Branching on symmetry in a 2-RDM bound: 8 electrons in 6 orbitals of diaminocarbene with its C–N3 bond stretched to 1.50 Å

Diaminocarbene (CH₄N₂, SMILES N[C]N, with its heavy atoms numbered from the left), with its C–N3 bond stretched from 1.33 to 1.50 Å. Bond lengths in Å: N1–C 1.33. We keep 8 electrons in 6 localized RHF/6-31G orbitals, and freeze the other 16. Filled in the mean field: 1 = σ(C–N3), 2 = π(N1–C), 3 = p(N3), 4 = sp(C). Empty: 5 = π*(N1–C), 6 = σ*(C–N3).

H = Σ h_pq E_pq + ½ Σ (pq|rs)(E_pq E_rs − δ_qr E_ps), where E_pq = a_p†a_q + b_p†b_q, and a and b annihilate up and down electrons. Our bounds are for this finite model, defined by these rounded integrals, with h_pq = h_qp, (pq|rs) = (qp|rs) = (rs|pq) and all others zero. Repulsion integrals under 8 were replaced by their mean field. All energies are in millihartree.
h11 = −3948, h22 = −2746, h33 = −3095, h44 = −3084, h55 = −2943, h66 = −3061, h14 = −153, h16 = −10, h23 = −105, h25 = 234, h35 = 30, h46 = −117
(11|11) = 726, (11|22) = 294, (11|33) = 543, (11|44) = 405, (11|55) = 451, (11|66) = 651, (22|22) = 586, (22|33) = 233, (22|44) = 321, (22|55) = 405, (22|66) = 321, (33|33) = 598, (33|44) = 291, (33|55) = 347, (33|66) = 490, (44|44) = 657, (44|55) = 507, (44|66) = 474, (55|55) = 541, (55|66) = 498, (66|66) = 654
(13|13) = 56, (14|14) = 16, (15|15) = 18, (16|16) = 165, (24|24) = 9, (25|25) = 81, (35|35) = 52, (36|36) = 23, (45|45) = 67, (46|46) = 40, (56|56) = 33
(11|14) = 16, (11|16) = −62, (11|23) = 9, (11|25) = −62, (11|35) = 29, (11|46) = 52, (22|16) = 50, (22|23) = −8, (22|25) = 96, (22|35) = −43, (22|46) = −16, (33|16) = −119, (33|25) = −40, (33|35) = 91, (33|46) = 37, (44|14) = 14, (44|16) = 103, (44|23) = 23, (44|25) = −80, (44|35) = −63, (44|46) = −14, (55|14) = 14, (55|16) = 83, (55|23) = 18, (55|25) = −54, (55|35) = −53, (66|14) = 14, (66|23) = 13, (66|25) = −71, (66|46) = 33
(12|56) = −8, (13|36) = −25, (13|45) = −17, (13|56) = −26, (14|16) = 15, (14|46) = 21, (15|36) = −12, (15|45) = 17, (15|56) = 18, (16|23) = 14, (16|25) = −19, (16|35) = −71, (16|46) = −9, (23|25) = −15, (23|35) = −10, (24|45) = −23, (25|35) = 8, (26|56) = −10, (34|45) = −17, (45|56) = 21

We want a narrow window on the energy E of the lowest singlet. Does symmetry help more than further positivity conditions? The variational 2-RDM (two-electron reduced density matrix) lower bound, or bootstrap, is a semidefinite program. Its unknowns are the one- and two-body moments (expectation values), and it minimizes ⟨H⟩ under conditions that the true state meets. The moments that it finds, the minimizer, need not be those of any state. They can be taken real, and averaged over spin rotations and the changes of orbitals' signs that leave H unchanged. We start with the sum rules ⟨N⟩ = 8, ⟨E_pq N⟩ = 8⟨E_pq⟩ and ⟨S²⟩ = 0, and with ⟨O†O⟩ ≥ 0 for every O that removes two electrons (the P condition), adds two (Q) or moves one (G). Our plan from the start is to branch on a symmetry. In the first step we compare that with some cheap conditions, and then we set a target for the gap. At each later step we try further conditions, going on to larger ones, up to a limit, if none gains much. We shortlist them by their results, and from that list keep the cheapest that meets the target, or else the cheapest that gains at least three quarters as much as the best.

For orbital 1, say, α1 = a1†a1, β1 = b1†b1, α1′ = 1 − α1, n1 = E11, m1 = 2 − n1, S1 is its spin, and z1, s1 and d1 project on zero, single and double occupation. A configuration lists the number of electrons in each orbital. The upper bound comes from a trial state, here the lowest singlet eigenvector, at −15034.817. Its main configurations, with their weights rounded down, are 222200 96.6%, 222020 0.82%, 121211 0.70%, 022202 0.65%, 202220 0.47%, 221210 0.22%. Numbers are computed in floating point unless they are called proved. Proved bounds are rounded outwards. Unproved energies and gains can be off by 1 in their last digit, as we round them so that they add up. Working uses the printed numbers, an expectation value given without working uses the unrounded moments, and a 0 may be a small number rounded.

Step 1. P, Q and G give −15036.648, which leaves a gap of 1.831. We show a few of the moments, rounded, in units of 10⁻⁴. We mostly pick ones that differ a lot from the trial state's, or that a test below depends on.
moment | meaning | trial state | minimizer
d6 | σ*(C–N3) doubly occupied | 81 | 101
m1m4 | holes in σ(C–N3) times holes in sp(C) | 8 | 83
m4n6 | holes in sp(C) times electrons in σ*(C–N3) | 42 | 121
n5n6 | electrons in π*(N1–C) times electrons in σ*(C–N3) | 88 | 179
S3·S6 | spin correlation of p(N3) and σ*(C–N3) | 12 | 16
E61² | a pair from σ(C–N3) to σ*(C–N3) | −1609 | −1716
E64² | a pair from sp(C) to σ*(C–N3) | −520 | −819
Against the trial state, the minimizer changes the terms of H that move no electrons by +3.06. Among the others, it saves most on moving a pair from σ(C–N3) to σ*(C–N3) (−1.77), then a pair from sp(C) to σ*(C–N3) (−1.20), then a pair from p(N3) to π*(N1–C) (−0.59).
With K = n5 + n6 electrons excited, ⟨K(K − 1)⟩/⟨K⟩ would be 1 for double excitations alone. It is 1.00 in the trial state and 1.29 in the minimizer, whose excitations come in larger bunches.

To find the numbered tests, we scan thousands of simple inequalities at the minimizer, and pick a few that it breaks, favouring short ones with a large estimated gain.

(1) W = S1·S6 − S3·S6 vanishes unless σ*(C–N3) has an unpaired electron. If only orbital 1 has one too, W ≥ −¾, and if only 3 has, W ≥ −¼. If both have, W is 0 in the quartet and ±½√3 in the doublets. So, rounding down, W ≥ −⅞ s6.
⟨⅞ s6 + S1·S6 − S3·S6⟩ = ⅞(58) + (−47) − 16 = −12.25, which is impossible. The trial state gives 3.6. Mixing in 12.25/15.85 ≈ 77% of the trial state would repair it, so alone it can close at most that much of the gap.

Erdahl's T1 condition is ⟨O†O + OO†⟩ ≥ 0 for any sum O of products of three annihilators. The three-body terms cancel. T2 is like T1, but for products of a creator followed by two annihilators. T2′ extends T2 by letting each of its two squares add its own single annihilators, on any of the same orbitals, to O. Braces limit O to some orbitals. Three sets in braces give the orbitals for each of O's three factors. Doublet or quartet limits O to that spin.
A condition's cost is its number of Lagrange multipliers: one for an equation or inequality, and r(r + 1)/2 for each spin block with r rows, which makes 2034 for P, Q and G. Its least eigenvalue is that of its matrix at the current minimizer, in the moments' units, with a row for each distinct product of operators. Its gain is the rise in the bound when we add it and solve again.
To search for good orbitals for a type of condition, we estimate the gains of many choices, solve with up to three of the most promising, and list the best. Other candidates may just take the orbitals of a numbered test. In all we solve with 13 conditions, and list 6.
condition | cost | least eigenvalue | gain
(1) alone | 1 | – | 0.069
T1 on {1,4,6} | 37 | −11 | 0.113
quartet T2 on {1,4,6} | 45 | −17 | 0.302
T2′ on {1,6} | 81 | −2.2 | 0.006
(1) for every choice of orbitals | 120 | – | 0.069
T1 on {6}{1,3,4,5}{1,3,4,5} | 157 | −14 | 0.239

Now consider symmetry. Every term of H changes the number of electrons in {1,4,6} by an even amount, so an eigenstate can be taken to have a definite parity there, which is that of the number of singly occupied orbitals.
{1,4,6} is even in the trial state, which requires four inequalities. The minimizer does worst on −s1 + s4 + s6 ≥ 0, with ⟨−s1 + s4 + s6⟩ = −83 + 16 + 58 = −9, which shows that it mixes in the other parity.

We can ask that a few orbitals have a positive reduced density matrix, with only the electron numbers and spins that the other orbitals can complete. Its higher moments are new unknowns, shared with any other condition on those orbitals.
We can add the density matrix of such a set with both parities, or branch: solve once with only its even states and once with only its odd ones, and take the lower of the two bounds.
orbitals | both parities | even | odd | gain
{1,4,6} | −15036.143 | −15036.087 | −14774.411 | 0.561
As planned, we branch on {1,4,6}, which gains more than the best of the conditions above, though we put a low cap on their cost. The density matrix with both parities already gives 0.505 of that gain. Adding all of T1 instead would gain 0.756 at a cost of 2695. The odd branch is already above the trial state, so only the even one needs more work, and its gap is 1.270. We set a target of 0.4. From now on, a density matrix keeps only the states that can occur in that branch.

Step 2.
moment | meaning | trial state | minimizer
d6 | σ*(C–N3) doubly occupied | 81 | 94
z3 | p(N3) empty | 27 | 42
m3m4 | holes in p(N3) times holes in sp(C) | 3 | 49
m3n6 | holes in p(N3) times electrons in σ*(C–N3) | 88 | 123
E61² | a pair from σ(C–N3) to σ*(C–N3) | −1609 | −1704
⟨K(K − 1)⟩/⟨K⟩ is 1.20, against 1.00 in the trial state.

The negative eigenvalues of the whole T1 matrix, over spin orbitals, add up to −106 in those units, with most weight on products of the orbitals 455 (25%), 366 (12%), 136 (11%) and 355 (11%). Those of T2 add up to −1310, led by 3†45 (6%), 4†36 (6%), 5†16 (5%) and 1†45 (5%).

(2) This tests the amplitude for moving an electron from σ(C–N3) to sp(C) with the T1 operators u = a1b3a6, v = a1a3b6 and w = b3a4a6, writing (u,v) for ⟨u†v + vu†⟩.
(u,u) = ⟨α1β3α6 + α1′β3′α6′⟩ = ⟨½ n6 + ¼ m1m3 − ¼ m1n6 − ¼ m3n6 − ⅓ S1·S3 + ⅓ S1·S6 − ⅓ S3·S6⟩ = ½(258) + ¼(73) − ¼(379) − ¼(123) − ⅓(−16) + ⅓(−50) − ⅓(19) ≈ 4.1
(v,v) = ⟨α1α3β6 + α1′α3′β6′⟩ = ⟨½ n6 + ¼ m1m3 − ¼ m1n6 − ¼ m3n6 + ⅓ S1·S3 − ⅓ S1·S6 − ⅓ S3·S6⟩ = ½(258) + ¼(73) − ¼(379) − ¼(123) + ⅓(−16) − ⅓(−50) − ⅓(19) = 26.75
(w,w) = ⟨β3α4α6 + β3′α4′α6′⟩ = ⟨½ n6 + ¼ m3m4 − ¼ m3n6 − ¼ m4n6 − ⅓ S3·S4 − ⅓ S3·S6 + ⅓ S4·S6⟩ = ½(258) + ¼(49) − ¼(123) − ¼(90) − ⅓(−3) − ⅓(19) + ⅓(−2) = 82
(u,v) = ⟨−a3†b6†b3a6⟩ = ⟨⅔ S3·S6⟩ = ⅔(19) ≈ 12.7
(u,w) = ⟨a4†a1β3′ − a4†a1α6⟩ = ⟨⅓ E41m3 − ⅙ E41n6 − ⅙ E43E31 + ⅙ E61E46⟩ = ⅓(15) − ⅙(72) − ⅙(−1) + ⅙(−52) = −15.5
(v,w) = 0
For O = 5u − 2v + w, (O,O) = 25(4.1) + 4(26.75) + 82 − 20(12.7) + 10(−15.5) − 4(0) = −117.5, which is impossible. The trial state gives 210.

(3) W = S3·S5 − S3·S6 vanishes unless p(N3) has an unpaired electron. If only orbital 5 has one too, W ≥ −¾, and if only 6 has, W ≥ −¼. If both have, W is 0 in the quartet and ±½√3 in the doublets. So, rounding down, W ≥ −⅞ s3.
⟨⅞ s3 + S3·S5 − S3·S6⟩ = ⅞(90) + (−66) − 19 = −6.25, which is impossible. The trial state gives 4.2. So alone it can close at most 6.25/10.45 ≈ 60% of the gap.

(4) This tests the spins and occupations of σ(C–N3), p(N3) and σ*(C–N3) with the T2 operators u = b6†a1a6, v = b4†a1a4 and w = b3†a1a3.
(u,u) = ⟨α1α6β6′ + α1′α6′β6⟩ = ⟨½ n6 − d6 + ⅔ S1·S6⟩ = ½(258) − 94 + ⅔(−50) ≈ 1.7
(v,v) = ⟨α1α4β4′ + α1′α4′β4⟩ = ⟨½ m4 − z4 + ⅔ S1·S4⟩ = ½(197) − 94 + ⅔(−4) ≈ 1.8
(w,w) = ⟨α1α3β3′ + α1′α3′β3⟩ = ⟨½ m3 − z3 + ⅔ S1·S3⟩ = ½(174) − 42 + ⅔(−16) ≈ 34
(u,v) = ⟨−a4†b6†b4a6⟩ = ⟨⅔ S4·S6⟩ = ⅔(−2) ≈ −1.3
(u,w) = ⟨−a3†b6†b3a6⟩ = ⟨⅔ S3·S6⟩ = ⅔(19) ≈ 12.7
(v,w) = ⟨−a3†b4†b3a4⟩ = ⟨⅔ S3·S4⟩ = ⅔(−3) = −2
For O = 5u + 2v − w, (O,O) = 25(1.7) + 4(1.8) + 34 + 20(−1.3) − 10(12.7) − 4(−2) ≈ −61, which is impossible. The trial state gives 33. So alone it can close at most 61/94 ≈ 65% of the gap.

A density matrix has a row for each allowed state. Higher moments are chosen to make the least eigenvalue as large as possible, even where kept conditions share them.
We solve with 29 conditions, and list 12. From a long list like this one we also drop some at random, but never the best of all.
condition | cost | least eigenvalue | gain
(3) alone | 1 | – | 0.011
(4) alone | 1 | – | 0.041
(4) with any coefficients | 6 | −2.5 | 0.048
T1 on {3}{6}{1,4} | 13 | −5.0 | 0.021
quartet T2 on {1,4,6} | 45 | 0.22 | 0.000
density matrix of {3,5,6} | 80 | −1.3 | 0.203
T2′ on {1,2} | 81 | 2.5 | 0.000
T2 on {1,4,6}†{3}{1,6} | 99 | −9.1 | 0.090
quartet T2 on {1,2,3,4,5,6}†{1,6}{5,6} | 171 | −9.3 | 0.166
T2′ on {3,4,5}†{5}{3,4} | 192 | −6.0 | 0.037
density matrix of {1,3,5,6} | 364 | −1.4 | 0.584
T2 on {1,4,5,6}†{1,3}{3,6} | 484 | −11 | 0.182
We keep the density matrix of {1,3,5,6}, and the gap falls to 0.686.

Step 3. The unit is now 10⁻⁵.
moment | meaning | trial state | minimizer
z4 | sp(C) empty | 906 | 925
m4n6 | holes in sp(C) times electrons in σ*(C–N3) | 423 | 624
n5n6 | electrons in π*(N1–C) times electrons in σ*(C–N3) | 883 | 1218
E61² | a pair from σ(C–N3) to σ*(C–N3) | −16090 | −16450
E54E56 | electrons from sp(C) to π*(N1–C) and from σ*(C–N3) to π*(N1–C) | −158 | −506

The negative eigenvalues of T1 add up to −576, led by 455 (30%), 355 (16%), 146 (14%) and 166 (6%). Those of T2 add up to −6480, led by 1†45 (6%), 5†16 (6%), 4†45 (5%) and 4†35 (3%).

(5) This tests the amplitude for moving two electrons from sp(C) and σ*(C–N3) to π*(N1–C) with the T2 operators u = b4†a4a5, v = b4†a3a4, w = b4†a3a6 and x = b5†a4a6.
(u,u) = ⟨α4β4′α5 + α4′β4α5′⟩ = ⟨½ m4 − z4 + ⅔ S4·S5⟩ = 38
(v,v) = ⟨α3α4β4′ + α3′α4′β4⟩ = ⟨½ m4 − z4 + ⅔ S3·S4⟩ = 34
(w,w) = ⟨α3β4′α6 + α3′β4α6′⟩ = ⟨½ m3 − ¼ m3m4 − ¼ m3n6 + ¼ m4n6 + ⅓ S3·S4 + ⅓ S3·S6 + ⅓ S4·S6⟩ = 721
(x,x) = ⟨α4β5′α6 + α4′β5α6′⟩ = ⟨½ n6 + ¼ m4n5 − ¼ m4n6 − ¼ n5n6 + ⅓ S4·S5 + ⅓ S4·S6 + ⅓ S5·S6⟩ = 1640
(u,v) = ⟨a5†a3α4′ − a5†a3β4′⟩ = ⟨−⅙ E53m4 + ⅓ E54E43⟩ = −2
(u,w) = ⟨a3†a6†a5a4⟩ = ⟨⅙ E34E65 − ⅙ E64E35⟩ = −85
(u,x) = ⟨−a5†b5†b4a6⟩ = ⟨−½ E54E56⟩ = 253
(v,w) = ⟨−a6†a4α3′ + a6†a4β4′⟩ = ⟨½ E64m4 − ⅙ E64m3 − ⅙ E63E34⟩ = −127
(v,x) = ⟨a6†b4†b5a3⟩ = ⟨⅙ E43E65 + ⅓ E63E45⟩ = −12
(w,x) = ⟨−a3†b5†b4a4⟩ = ⟨−½ E34E54⟩ = 249
For O = 8u + 4v + 2w − x, (O,O) = 64(38) + 16(34) + 4(721) + 1640 + 64(−2) + 32(−85) − 16(253) + 16(−127) − 8(−12) − 4(249) = −2328, which is impossible. The trial state gives 1375.

We solve with 12 conditions, and list 6.
condition | cost | least eigenvalue | gain
(5) with any coefficients | 10 | −32 | 0.032
density matrix of {1,3,4,5} | 364 | −4.3 | 0.234
T2 on {2,5}†{2,5}{1,4,6} | 378 | −36 | 0.036
quartet T2 on {1,3,4}†{1,4,5,6}{3,4,5,6} | 465 | −36 | 0.124
T1 on {1,6}{3,4,6}{1,3,4,5} | 480 | −13 | 0.015
T2′ on {4,5}†{3,4}{4,5,6} | 520 | −33 | 0.033
We keep the density matrix of {1,3,4,5}, and the gap falls to 0.452.

Step 4. The unit is now 10⁻⁴.
moment | meaning | trial state | minimizer
m3 | holes in p(N3) | 151 | 160
n5 | electrons in π*(N1–C) | 417 | 429
n6 | electrons in σ*(C–N3) | 240 | 249
E61² | a pair from σ(C–N3) to σ*(C–N3) | −1609 | −1636
E61E53 | electrons from σ(C–N3) to σ*(C–N3) and from p(N3) to π*(N1–C) | 1598 | 1626
Against the trial state, the minimizer changes the terms of H that move no electrons by +1.35. Among the others, it saves most on moving a pair from σ(C–N3) to σ*(C–N3) (−0.44), then two electrons from σ(C–N3) and p(N3) to π*(N1–C) and σ*(C–N3) (−0.38), then a pair from p(N3) to π*(N1–C) (−0.17).

The negative eigenvalues of T2 add up to −174, led by 2†26 (4%), 4†45 (4%), 4†36 (3%) and 6†56 (3%).

We solve with 10 conditions, and list 5.
condition | cost | least eigenvalue | gain
density matrix of {1,2,3,5} | 159 | −0.20 | 0.075
T2 on {2,5}†{2,5}{1,4,6} | 378 | −1.4 | 0.019
quartet T2 on {1,3,4}†{1,4,5,6}{3,4,5,6} | 465 | −0.48 | 0.003
quartet T2 on {2,6}†{1,3,4,5,6}{2,3,4,5,6} | 465 | −1.2 | 0.024
T2′ on {2}†{1,4,6}{2,3,5} | 510 | −1.1 | 0.016
The last addition has cut the gain of quartet T2 on {1,3,4}†{1,4,5,6}{3,4,5,6} from 0.124 to 0.003. We keep the density matrix of {1,2,3,5}, and the gap falls to 0.377.

That meets the target. Without branching, the same additions and the density matrix of {1,4,6} with both parities would leave 0.402. For comparison, the even branch would leave 0.916 with all of T1 at a cost of 2695, or 0.041 with all of T2′ at a cost of 30201.

For the conditions that we kept, the Lagrange multipliers write H as a constant plus terms with nonnegative expectation values (a sum-of-squares certificate, too long to print). Rounding them and the trial state, checking in exact arithmetic and rounding the result outwards proves that the odd branch is at least −14774.412, and that −15035.194 ≤ E ≤ −15034.816.
Evaluating the certificate in the trial state shows where the remaining gap is, rounded so as to add up: 0.016 in P, 0.062 in Q, 0.250 in G, 0.010 in the density matrix of {1,4,6}, 0.013 in the density matrix of {1,3,5,6}, 0.015 in the density matrix of {1,3,4,5} and 0.011 in the density matrix of {1,2,3,5}.